Moment hierarchy for a compass-type model on the J₁–J₂ face-centred cubic lattice, K = (1, 0.8, 0.8)

Spins 1/2 with Pauli matrices σ = (X, Y, Z) sit on the infinite J₁–J₂ face-centred cubic lattice. Its 3D cell has two sites (A1, A2), and A1(1,0,0) is A1 shifted by (1,0,0) cells. Each cell's 18 bonds form three symmetry classes:
class 1, K₁ = 1: x-bonds A1–A1(1,0,0), A1–A1(0,1,0), A1–A1(1,−1,0); y-bonds A2–A2(1,0,0), A2–A2(0,1,0), A2–A2(1,−1,0) (first neighbours, making sheets)
class 2, K₂ = 0.8: x-bonds A1–A2(0,0,−1), A1–A2(0,1,−1), A1–A2(−1,1,−1); y-bonds A1–A2, A1–A2(1,0,0), A1–A2(0,1,0) (first neighbours, making a connected net)
class 3, K₃ = 0.8: x-bonds A1–A2(1,0,−1), A1–A2(−1,0,−1), A1–A2(−1,2,−1); y-bonds A1–A2(1,1,0), A1–A2(1,−1,0), A1–A2(−1,1,0) (second neighbours, making separate nets)
H = Σ K σᵞᵢσᵞⱼ counts each bond once. Here γ is the bond's own axis. Bound the ground-state energy per site, e.

Bounds and proved ranges are rounded outwards (lower ends down, upper ends up). Gaps and percentages come from the printed numbers.

Let k₁, k₂, k₃ be the means of ⟨σᵞσᵞ⟩ over each class. Then e = 3k₁ + 2.4 k₂ + 2.4 k₃. A symmetry that permutes the bonds' axes permutes X, Y and Z with them, by a rotation that includes time reversal if the permutation is odd. Squares give a first bound. Products are symmetrized, so that anticommuting strings cancel, and a string outside H is bounded by ±1.
Call A1 site 0 and A1(1,0,0), A1(−1,0,0), A1(0,1,0), A1(0,−1,0), A1(1,−1,0), A1(−1,1,0), A2(0,0,−1), A2(0,1,−1), A2(−1,1,−1), A2, A2(1,0,0), A2(0,1,0), A2(1,0,−1), A2(−1,0,−1), A2(−1,2,−1), A2(1,1,0), A2(1,−1,0), A2(−1,1,0) sites 1 to 18, with T₁ = X₀X₁+X₀X₂+X₀X₃+X₀X₄+X₀X₅+X₀X₆, T₂ = X₀X₇+X₀X₈+X₀X₉+Y₀Y₁₀+Y₀Y₁₁+Y₀Y₁₂ and T₃ = X₀X₁₃+X₀X₁₄+X₀X₁₅+Y₀Y₁₆+Y₀Y₁₇+Y₀Y₁₈. For V = 8.3 + T₁ + 0.8 T₂ + 0.9 T₃,
  0 ≤ V² = 68.89 + 16.6 T₁ + 13.28 T₂ + 14.94 T₃ + T₁² + 1.6 T₁T₂ + 1.8 T₁T₃ + 0.64 T₂² + 1.44 T₂T₃ + 0.81 T₃².
On average T₁ = 6k₁, T₂ = 6k₂, T₃ = 6k₃, T₁² ≤ 24 + 12k₁, T₁T₂ ≤ 6 + 6k₂ + 6k₃, T₁T₃ ≤ 12 + 6k₂, T₂² ≤ 12 + 6k₁, T₂T₃ ≤ 12 + 6k₁ and T₃² ≤ 18, so 124.08 k₁ + 100.08 k₂ + 99.24 k₃ ≥ −163.63.
Multiplying by 0.02398 gives e ≥ −3.92385 + R, with the remainder R = 0.02457 k₁ + 0.00009 k₂ + 0.02023 k₃ (rounded away from zero). Since k₁ ≥ −1, k₂ ≥ −1 and k₃ ≥ −1, R ≥ −0.04489. So e ≥ −3.9688.

Any state bounds e from above. These repeat a unit along the given cell vectors, perhaps with commuting or disjoint gates on top, so that interval arithmetic can evaluate them on the infinite lattice.
optimized unit | repeated by | e ≤
six unentangled spins | (2,−1,0) (1,0,1) (1,−2,0) | −1.4466
six spins with 54 commuting gates exp(−iθSᶻSᶻ), one a bond, in local axes | (2,−1,0) (1,0,1) (1,−2,0) | −1.5350
one 16-site cluster | (3,−2,1) (1,0,−1) (0,2,0) | −1.4805
one 16-site cluster joined by four 4-site gates | (3,−2,1) (1,0,−1) (0,2,0) | −1.4970

The matrix ⟨P†Q⟩ over any list of operators is positive semidefinite in every state. A ground state averaged over symmetries keeps its energy, so entries can be equated under translations and 12 point operations, and many vanish or coincide by spin symmetries and time reversal. Optimizing over the remaining entries, or moments, is a semidefinite program, whose dual certificate is verified in interval arithmetic. The list is centred on A1, with 1 included, and reach is the sum of an operator's sites' distances from the centre, in bonds. For example, with A1, A1(1,0,0), A2(0,0,−1), A2 as sites 0 to 3, the matrix's real part includes
P \ Q | X₀ | X₁ | X₂ | iZ₀Y₃
X₀ | 1 | k₁ | k₂ | k₂
X₁ | k₁ | 1 | k₃ | 0
X₂ | k₂ | k₃ | 1 | 0
iZ₀Y₃ | k₂ | 0 | 0 | 1

rung | operators added (how many) | moments | e ≥ | relative gap to −1.5350 | uncertified k₁, k₂, k₃ | seconds
1 | X, Y, Z to reach 1 (57); H's own bond strings to reach 1 (18) | 13 | −2.2257 | 45% | −0.10, −0.40, −0.40 | <0.1
2 | X, Y, Z to reach 3 (693); H's own bond strings to reach 2 (78) | 270 | −2.2118 | 44% | −0.13, −0.38, −0.38 | 0.4
3 | other Pauli strings on bonds to reach 2 (624) | 1286 | −1.7655 | 15% | −0.11, −0.19, −0.40 | 3
4 | H's own bond strings to reach 3 (264) | 2585 | −1.7655 | 15% | −0.11, −0.19, −0.40 | 11

Starting from rung 3's −1.7655, each group of operators is either dropped or extended by one shell:
operators | e ≥ if dropped | next reach (how many) | moments | e ≥ if extended
X, Y, Z | −2.0088 | not run | – | –
H's own bond strings | −1.7655 | 3 (264) | 2585 | −1.7655
other Pauli strings on bonds | −2.2118 | not run | – | –
Dropping other Pauli strings on bonds costs most, 0.4463 or 194% of that rung's gap.

Rung 3 raises the −3.9688 worked out above to −1.7655, with a separate certificate that isn't printed. So −1.7655 ≤ e ≤ −1.5350, which is 0.0884 to 0.3189 below the unentangled state's −1.4466. Minimizing and maximizing a mean under rung 3 and e ≤ −1.5350 bounds it too.
symmetry-averaged mean | rung 4, uncertified | best trial state | proved range
k₁ | −0.114 | −0.210 | −0.334 to 0.274
k₂ | −0.192 | −0.182 | −0.498 to 0.196
k₃ | −0.402 | −0.195 | −0.581 to −0.059

At other values of K₃, rung 3 and a state with commuting gates, its repeating unit and angles chosen afresh for each row, give these bounds, beside the rung's uncertified means:
K₃ | e ≥ | e ≤ | relative gap | k₁ | k₂ | k₃
0.2 | −1.4271 | −1.2915 | 10% | −0.32 | −0.17 | −0.06
0.4 | −1.4893 | −1.3569 | 9.8% | −0.31 | −0.16 | −0.13
0.6 | −1.5828 | −1.4361 | 10% | −0.27 | −0.17 | −0.20
1 | −2.0426 | −1.8269 | 12% | −0.12 | −0.07 | −0.50
1.2 | −2.3527 | −2.1339 | 10% | −0.14 | −0.01 | −0.53
1.6 | −3.0062 | −2.7601 | 8.9% | −0.15 | 0.05 | −0.55